The lowest D level of four bosons on a centre of charge 4, by projecting the repulsion

Four identical spinless bosons of unit mass and charge −1 move around a fixed charge Z = 4. In the continuum and in atomic units, H = Σᵢ(pᵢ²/2 − 4/rᵢ) + Σᵢ<ⱼ 1/rᵢⱼ. The sector D has L = 2 and even parity, with multiplets at E₁ ≤ E₂ ≤ …. Enclose E₁.

Bounds and ranges are rounded outwards (lower ends down, upper ends up), with the blocks' levels rounded down. The shares kept and each step's gap come from the printed numbers.

Without repulsion the orbitals lie at −8/n², and D begins with 1s³3d at −24.889; 1s³4d at −24.5. So E₁ ≥ −24.889. As Z → ∞ the lowest level becomes 1s³3d. The hydrogenic Slater integrals of 1s³3d, in units of Z, are F⁰ = 5/8 for 1s²; F⁰ = 1819/16384, G² = 81/65536 for 1s3d.

For a projector P on pair functions, Cauchy–Schwarz gives 1/r₁₂ ≥ P(P r₁₂ P)⁻¹P (Bazley). With a single function this replaces ⟨1/r₁₂⟩ by 1/⟨r₁₂⟩. At Z = 4 the six pairs of 1s³3d D are:
pair | number | ⟨1/r₁₂⟩ | ⟨r₁₂⟩ | share kept
1s² S | 3 | F⁰ = 2.500 | 0.5469 | 73%
1s3d D | 3 | F⁰ + G²/5 = 0.4451 | 2.653 | 85%
Summed over pairs, that keeps 6.62 of a repulsion of 8.84.

Let P cover all pairs from 1s, 3d, so that a boson outside this set feels no repulsion. Lower all omitted orbitals of each l to the first of them, written for instance ≥4d (Fox). This comparison Hamiltonian splits into blocks. The inner block, with all four in the set, has five states, starting at −18.273. The others have infinitely degenerate levels. Here are the lowest few, one for each symmetry of the core, which is named by its largest component:
1s³ S + ≥4d: −18.515 − 8/16 ≥ −19.015
1s² S + ≥2p, ≥2p: −14.172 − 8/4 − 8/4 ≥ −18.172
1s²3d D + ≥2s: −14.307 − 8/4 ≥ −16.307
The first undercuts −18.273, so E₁ ≥ −19.015.

Next we add hydrogenic shells or compact orbitals r^(l+j) exp(−8r), j = 0, 1, …, whose one-boson levels are also replaced by lower bounds. Compact (1,1) means one s and one p in all. At each step E₁ lies above the lesser of the two block columns, and below full CI in the same orbitals, all verified in interval arithmetic. Gaps are relative to 7.544, the best CI energy's rise above −24.889, and times leave out the integrals and the other moves.
step | added | states | inner block's lowest level | lowest other block | CI | gap | seconds | other moves tried, and their gaps
1 | 1s, 3d | 5 | −18.273 | S + ≥4d at −19.015 | −16.053 | 39% | 0.08 | –
2 | compact (1,1) | 23 | −17.650 | S + ≥4d at −18.389 | −16.336 | 27% | 0.04 | 4d–5d: 29%
3 | 4d–5d | 203 | −17.940 | S + ≥6d at −18.112 | −16.830 | 17% | 0.09 | compact (2,2,1): 19%
4 | compact (2,2,1) | 785 | −17.613 | S + ≥6d at −17.785 | −17.147 | 8.5% | 0.2 | 6d–7d: 16%
5 | compact (3,3,2,1) | 3145 | −17.487 | S + ≥2p, ≥2p at −17.704 | −17.278 | 5.6% | 0.7 | 2p, 6d–7d: 6.9%
6 | 2p, 6d–7d | 8426 | −17.490 | S + ≥8d at −17.559 | −17.287 | 3.6% | 1.2 | –
7 | compact (5,4,3,2) | 21506 | −17.441 | S + ≥8d at −17.510 | −17.345 | 2.2% | 2.8 | 8d–9d: 3.0%
8 | 8d–9d | 34816 | −17.441 | S + ≥10d at −17.465 | −17.345 | 1.6% | 6.9 | compact (7,6,5,4,3): 1.7%
9 | 10d | 43537 | −17.441 | S + ≥11d at −17.452 | −17.345 | 1.4% | 9.4 | –
Step 3 moves the limiting block's ≥4d to ≥6d, worth 8(1/16 − 1/36) = 0.278, and the bound, now set by S + ≥6d, gains 0.277. Step 6 moves the limiting block's ≥2p to ≥3p for two bosons, worth 8(1/4 − 1/9 + 1/4 − 1/9) = 2.22, and the bound, now set by S + ≥8d, gains 0.145. The block S + ≥11d still limits the last step. Further shells weren't added, within the limits set on the ladder. Thus −17.452 ≤ E₁ ≤ −17.345, from step 9.

These diagnostics are uncertified, and use unrounded values. The last CI state's repulsion of 6.27 comes mainly from the pair symmetries below. The fourth column is the share that the projection misses in each step's own CI state, or a dash if that has no such pairs. The last is how far the lowest inner level, whichever state that then is, falls if this symmetry's repulsion is dropped.
symmetry | pairs | repulsion | missed at steps 1–9 | fall
S | 2.99 | 5.92 | 27%, 6.7%, 6.7%, 2.7%, 1.8%, 1.8%, 1.4%, 1.4%, 1.4% | 6.62
D | 2.99 | 0.333 | 15%, 15%, 0.54%, 0.58%, 0.58%, 0.19%, 0.20%, 0.20%, 0.20% | 0.831
P° | 0.01 | 0.0136 | –, 21%, 21%, 7.1%, 3.5%, 3.4%, 2.6%, 2.6%, 2.6% | 0.0158
In all 0.083 is missed, 99% of it in S pairs, against a last gap of 0.107 that includes a drop of 0.011 to the block S + ≥11d. Traces aside, the CI state (in brackets, the inner block's) has 2.993 (2.994) s, 0.006 (0.006) p and 1.000 (1.000) d bosons, and in unscreened orbitals it includes 41% (40%) 1s³5d, 30% (32%) 1s³4d, 14% (13%) 1s³6d and 4.0% (4.3%) 1s³3d.

The D continuum starts at the lowest S level of three bosons, which a separate calculation puts in [−17.30, −17.29]. So E₁ is bound by 0.04 to 0.17. With the inner block's next level in place of its lowest, the best step gives only E₂ ≥ −17.452, which proves no gap above E₁.

Beyond first order, Δ = E₁ + (14/9)Z² − 2.20881Z lies in [−1.399, −1.291]. Projection and CI at other charges give:
Z = 6 (1s, 3d–5d + 25 compact): E₁ in [−44.163, −44.049], Δ in [−1.416, −1.301]
Z = 10 (1s, 3d–4d + 25 compact): E₁ in [−135.015, −134.753], Δ in [−1.548, −1.285]